Local energies for the quantum dimer model on a graph of twelve sites and 20 bonds

The bonds ⟨ij⟩ are 1–2, 1–3, 2–3, 2–4, 3–4, 3–5, 3–6, 4–6, 5–6, 5–7, 5–8, 6–8, 6–9, 7–8, 7–10, 7–11, 8–9, 8–12, 9–12, 10–11. The states are the coverings of all sites by disjoint bonds. Each way of re-pairing two dimers has amplitude −t, and adds v to the energy of the covering that allows it. Enclose the lowest eigenvalue E₀ for
  (a) t = 2; v = 5
  (b) t = 1; v = 3
  (c) t = 1; v = −1

Bounds are rounded outwards (lower ones down, upper ones up). Percentages come from the rounded numbers as printed.

(a) No off-diagonal element is positive, so by Perron–Frobenius some ground state is nonnegative and has every symmetry. Up to the site permutation (10 11), the amplitudes are ψ₁ on [1–2 3–4 5–6 7–8 9–12 10–11], ψ₂ on [1–2 3–4 5–7 6–8 9–12 10–11], ψ₃ on [1–2 3–4 5–7 6–9 8–12 10–11], ψ₄ on [1–2 3–5 4–6 7–8 9–12 10–11], ψ₅ on [1–3 2–4 5–6 7–8 9–12 10–11], ψ₆ on [1–3 2–4 5–7 6–8 9–12 10–11], ψ₇ on [1–3 2–4 5–7 6–9 8–12 10–11]. On the amplitudes, H acts as
  (Hψ)₁ = 15ψ₁ − 2ψ₂ − 2ψ₄ − 2ψ₅
  (Hψ)₂ = −2ψ₁ + 15ψ₂ − 2ψ₃ − 2ψ₆
  (Hψ)₃ = −2ψ₂ + 10ψ₃ − 2ψ₇
  (Hψ)₄ = −2ψ₁ + 5ψ₄
  (Hψ)₅ = −2ψ₁ + 10ψ₅ − 2ψ₆
  (Hψ)₆ = −2ψ₂ − 2ψ₅ + 15ψ₆ − 2ψ₇
  (Hψ)₇ = −2ψ₃ − 2ψ₆ + 10ψ₇
The row sums are 9, 9, 6, 3, 6, 9, 6, so E₀ ≥ 3 (Gershgorin).

For any positive ψ, the lowest level is a weighted average of the entry-by-entry ratios Hψ/ψ, as the overlap of ψ with that nonnegative ground state shows. So the least ratio is a lower bound (Barta), while ⟨H⟩ is an upper bound. ψ = (1, 1, 1, 3, 1, 1, 1) gives Hψ = (5, 9, 6, 13, 6, 9, 6), with ratios of about 5, 9, 6, 4.33, 6, 9, 6. The least gives E₀ ≥ 13/3 ≥ 4.3333, and ⟨H⟩ = (5 + 9 + 6 + 39 + 6 + 9 + 6)/(1 + 1 + 1 + 9 + 1 + 1 + 1) = 16/3 ≤ 5.3334.

ψ = (3, 1, 1, 12, 2, 1, 1) gives Hψ = (15, 5, 6, 54, 12, 7, 6), with ratios 5, 5, 6, 4.5, 6, 7, 6. The least gives E₀ ≥ 9/2 = 4.5, and ⟨H⟩ = (45 + 5 + 6 + 648 + 24 + 7 + 6)/(9 + 1 + 1 + 144 + 4 + 1 + 1) = 741/161 ≤ 4.6025.

ψ = (19, 5, 3, 85, 9, 4, 3) gives Hψ = (87, 23, 14, 387, 44, 26, 16), with ratios of about 4.58, 4.6, 4.67, 4.55, 4.89, 6.5, 5.33. The least gives E₀ ≥ 387/85 ≥ 4.5529, and ⟨H⟩ = (1653 + 115 + 42 + 32895 + 396 + 104 + 48)/(361 + 25 + 9 + 7225 + 81 + 16 + 9) ≤ 4.5630.

Hence 4.5529 ≤ E₀ ≤ 4.5630, a gap of 2.3% of the trial energy's depth below the best unsymmetrized configuration (at 5). Numerically (uncertified) E₀ ≈ 4.56082, so the lower bound has 78% of the slack.

(b) Now
  (Hψ)₁ = 9ψ₁ − ψ₂ − ψ₄ − ψ₅
  (Hψ)₂ = −ψ₁ + 9ψ₂ − ψ₃ − ψ₆
  (Hψ)₃ = −ψ₂ + 6ψ₃ − ψ₇
  (Hψ)₄ = −ψ₁ + 3ψ₄
  (Hψ)₅ = −ψ₁ + 6ψ₅ − ψ₆
  (Hψ)₆ = −ψ₂ − ψ₅ + 9ψ₆ − ψ₇
  (Hψ)₇ = −ψ₃ − ψ₆ + 6ψ₇
The row sums are 6, 6, 4, 2, 4, 6, 4, so E₀ ≥ 2.

ψ = (1, 1, 1, 4, 1, 1, 1) gives Hψ = (3, 6, 4, 11, 4, 6, 4), with ratios 3, 6, 4, 2.75, 4, 6, 4. The least gives E₀ ≥ 11/4 = 2.75, and ⟨H⟩ = (3 + 6 + 4 + 44 + 4 + 6 + 4)/(1 + 1 + 1 + 16 + 1 + 1 + 1) = 71/22 ≤ 3.2273.

ψ = (2, 1, 1, 10, 1, 1, 1) gives Hψ = (6, 5, 4, 28, 3, 6, 4), with ratios 3, 5, 4, 2.8, 3, 6, 4. The least gives E₀ ≥ 14/5 = 2.8, and ⟨H⟩ = (12 + 5 + 4 + 280 + 3 + 6 + 4)/(4 + 1 + 1 + 100 + 1 + 1 + 1) = 314/109 ≤ 2.8808.

ψ = (13, 3, 2, 72, 5, 2, 2) gives Hψ = (37, 10, 7, 203, 15, 8, 8), with ratios of about 2.85, 3.33, 3.5, 2.82, 3, 4, 4. The least gives E₀ ≥ 203/72 ≥ 2.8194, and ⟨H⟩ = (481 + 30 + 14 + 14616 + 75 + 16 + 16)/(169 + 9 + 4 + 5184 + 25 + 4 + 4) ≤ 2.8243.

Hence 2.8194 ≤ E₀ ≤ 2.8243, a gap of 2.8% of the trial energy's depth below the best unsymmetrized configuration (at 3). Numerically E₀ ≈ 2.82278, so the lower bound has 69% of the slack.

(c) Now
  (Hψ)₁ = −3ψ₁ − ψ₂ − ψ₄ − ψ₅
  (Hψ)₂ = −ψ₁ − 3ψ₂ − ψ₃ − ψ₆
  (Hψ)₃ = −ψ₂ − 2ψ₃ − ψ₇
  (Hψ)₄ = −ψ₁ − ψ₄
  (Hψ)₅ = −ψ₁ − 2ψ₅ − ψ₆
  (Hψ)₆ = −ψ₂ − ψ₅ − 3ψ₆ − ψ₇
  (Hψ)₇ = −ψ₃ − ψ₆ − 2ψ₇
The row sums are −6, −6, −4, −2, −4, −6, −4, so E₀ ≥ −6.

ψ = (4, 5, 3, 1, 3, 5, 3) gives Hψ = (−21, −27, −14, −5, −15, −26, −14), with ratios of about −5.25, −5.4, −4.67, −5, −5, −5.2, −4.67. The least gives E₀ ≥ −27/5 = −5.4, and ⟨H⟩ = (−84 − 135 − 42 − 5 − 45 − 130 − 42)/(16 + 25 + 9 + 1 + 9 + 25 + 9) = −483/94 ≤ −5.1382.

ψ = (9, 11, 5, 3, 6, 10, 5) gives Hψ = (−47, −57, −26, −12, −31, −52, −25), with ratios of about −5.22, −5.18, −5.2, −4, −5.17, −5.2, −5. The least gives E₀ ≥ −47/9 ≥ −5.2223, and ⟨H⟩ = (−423 − 627 − 130 − 36 − 186 − 520 − 125)/(81 + 121 + 25 + 9 + 36 + 100 + 25) = −2047/397 ≤ −5.1561.

ψ = (65, 81, 37, 16, 44, 74, 35) gives Hψ = (−336, −419, −190, −81, −227, −382, −181), with ratios of about −5.17, −5.17, −5.14, −5.06, −5.16, −5.16, −5.17. The least gives E₀ ≥ −419/81 ≥ −5.1729, and ⟨H⟩ = (−21840 − 33939 − 7030 − 1296 − 9988 − 28268 − 6335)/(4225 + 6561 + 1369 + 256 + 1936 + 5476 + 1225) = −4529/877 ≤ −5.1641.

Hence −5.1729 ≤ E₀ ≤ −5.1641, a gap of 0.41% of the trial energy's depth below the best unsymmetrized configuration (at −3). Numerically E₀ ≈ −5.16425, so the lower bound has 98% of the slack.